Band minimum with Rashba spin–orbit coupling and a Zeeman term, in a centred rectangular lattice with plane group cm

A spin-½ particle in the infinite plane has H = p² + 1.5 p₁σy − 1.5 p₂σx + 0.5 σz + V, where p₁ and p₂ are the components of −i∇ along ∇x and across it (on the side of ∇y), and

V = −0.8 C₁ − 0.5 C₂
C₁ = cos x sin y
C₂ = sin 2y

The coordinates are the phases bᵢ·r of the conventional cell's reciprocal basis, so ∇² = ∂x² + 0.5∂y², with energies in units of ħ²b₁²/2m. Reciprocal vectors G = (h, j) have integer entries with h + j even, and |G|² = h² + 0.5j². Bound its least energy E₁ over all Bloch vectors. Γ is the point k = 0.

Bounds are rounded outwards (lower ones down, upper ones up), and squared distances are rounded up. Percentages come from the printed numbers.

Term by term V ≥ −(0.8×1 + 0.5×1) = −1.3, and subdividing the cell proves V ≥ v = −1.13. First bound E₀, the least energy of p² + V, whose eigenfunction is positive and so fully symmetric.

function | t = p² | mean square
f₁ = 1 | 0 | 1
f₂ = cos x cos y | 1.5 | 1/4
f₃ = cos x sin y | 1.5 | 1/4
f₄ = cos 2y | 2 | 1/2
f₅ = sin 2y | 2 | 1/2
f₆ = cos 2x | 4 | 1/2
f₇ = cos x cos 3y | 5.5 | 1/4
f₈ = cos 2x cos 2y | 6 | 1/4

C₁f₁ = f₃
C₂f₁ = f₅
Vf₁ = −0.8 f₃ − 0.5 f₅
C₁f₃ = (1/4) f₁ − (1/4) f₄ + (1/4) f₆ − (1/4) f₈
C₂f₃ = (1/2) f₂ − (1/2) f₇
Vf₃ = −0.2 f₁ − 0.25 f₂ + 0.2 f₄ − 0.2 f₆ + 0.25 f₇ + 0.2 f₈

Orthogonal to f₁ and f₃, p² + V ≥ t + v ≥ 1.5 − 1.13 = 0.37. So E = −0.222 is a lower bound if the Schur complement of p² + V − E on f₁ and f₃ is nonnegative. Each other function lowers that by at most the product of its couplings over t + v − E, which leaves [[a, b], [b, c]], with
a = 0.222 − 0.125/1.092 ≥ 0.1075
c = 0.4305 − 0.015625/0.592 − 0.02/1.092 − 0.02/3.092 − 0.015625/4.592 − 0.01/5.092 ≥ 0.3739
b = −0.2
As a > 0 and ac ≥ b², E₀ ≥ −0.222. From above, f₁ + u f₃ has energy (−0.4 u + 0.375 u²)/(1 + 0.25 u²), and u = 0.5 gives E₀ ≤ −0.100. More functions give −0.1675 ≤ E₀ ≤ −0.1674.

Without V the least energy is min [p² − √(2.25 p² + 0.25)] = −97/144, so E₁ ≥ −1.804. Multiplying the minimizing spinor plane wave by that eigenfunction gives E₁ ≤ E₀ − 97/144 ≤ −0.841. Completing squares, H = (p₁ + 0.75σy)² + (p₂ − 0.75σx)² − 1.125 + 0.5σz + V. A gauge field, even a matrix one, can't bring the kinetic energy below that of the spinor's modulus, so this diamagnetic inequality gives E₁ ≥ E₀ − 1.125 − 0.5 ≥ −1.793. Or give a share s of p² to the spin terms and the rest to V, and add the two parts' least energies. These rows include the best of s = 0.1, 0.2, …, 0.9:

s | spin part ≥ | lattice part ≥ | E₁ ≥
0.5 | −1.181 | −0.316 | −1.497
0.7 | −0.882 | −0.456 | −1.338
0.9 | −0.725 | −0.718 | −1.443

V's symmetries, with the spin turned to match and time reversed for each reflection, leave 1/2 of the zone, a quadrilateral with corners (3/4, 0), (1/4, 1), (−1/4, 1) and (−3/4, 0). Keep 86 spinor waves, and use H ≥ p² − 1.5 |p| − 1.63 on the rest, with |p| ≥ |G| − max |k|, in a Schur complement at energy 0.6, to get a lower matrix. Cut the domain into cells, and let μ be the lower matrix's least eigenvalue at k, which is at most the lowest band there. For any point c, μ − |k − c|² is concave in k, so its least value at the corners bounds the whole cell. With rounded entries, eight triangles give E₁ ≥ −1.194:

corners | μ there | c | squared distance to c | least difference
(0, 0), (−1/2, 1/2), (−3/4, 0) | −0.999, −1.065, −1.073 | (−0.42, 0.03) | 0.177, 0.117, 0.110 | −1.183
(0, 0), (−1/4, 1), (−1/2, 1/2) | −0.999, −1.091, −1.065 | (−0.15, 0.58) | 0.191, 0.099, 0.126 | −1.191
(1/4, 1/2), (−1/4, 1), (−1/8, 1/2) | −1.052, −1.091, −1.050 | (−0.03, 0.78) | 0.118, 0.073, 0.049 | −1.170
(1/4, 1/2), (−1/8, 1/2), (0, 0) | −1.052, −1.050, −0.999 | (0.07, 0.42) | 0.036, 0.042, 0.094 | −1.093
(1/4, 1/2), (1/4, 1), (−1/4, 1) | −1.052, −1.073, −1.091 | (−0.02, 0.79) | 0.115, 0.095, 0.075 | −1.168
(1/2, 1/2), (1/4, 1), (1/4, 1/2) | −1.065, −1.073, −1.052 | (0.37, 0.76) | 0.051, 0.044, 0.049 | −1.117
(3/4, 0), (1/4, 1/2), (0, 0) | −1.091, −1.052, −0.999 | (0.44, 0.04) | 0.097, 0.142, 0.195 | −1.194
(3/4, 0), (1/2, 1/2), (1/4, 1/2) | −1.091, −1.065, −1.052 | (0.53, 0.22) | 0.073, 0.041, 0.118 | −1.170

Ritz's value at about (0.744, 0), found by the bisection below, gives E₁ ≤ −1.090288. The slack is the distance to the best upper bound, as a share of E₀ − E₁ ≈ 0.923. Now bisect the worst cell repeatedly, each half keeping its parent's bound if that is better. Here the corner values and distances aren't rounded.

method | E₁ ≥ | slack | time
diamagnetic | −1.793 | 76% | –
sharing, s = 0.7 | −1.338 | 27% | –
two triangles | −1.644 | 60% | 14 ms
eight triangles | −1.190 | 11% | 89 ms
30 triangles | −1.101 | 1.2% | 0.4 s
120 triangles | −1.090291 | 0.00033% | 1.6 s

So −1.090291 ≤ E₁ ≤ −1.090288. At Γ the band is at least −0.999, so the minimum isn't there. The spin terms gain between 1.36 and 1.38 times what they do without V. At other couplings:

spin–orbit terms times | E₀ − E₁ | without V | a near-best k
0.5 | [0.541, 0.543] | 0.500 | (0, 0)
1 | [0.922, 0.923] | 0.674 | (0.74, 0)
1.5 | [1.622, 1.623] | 1.315 | (0, 0)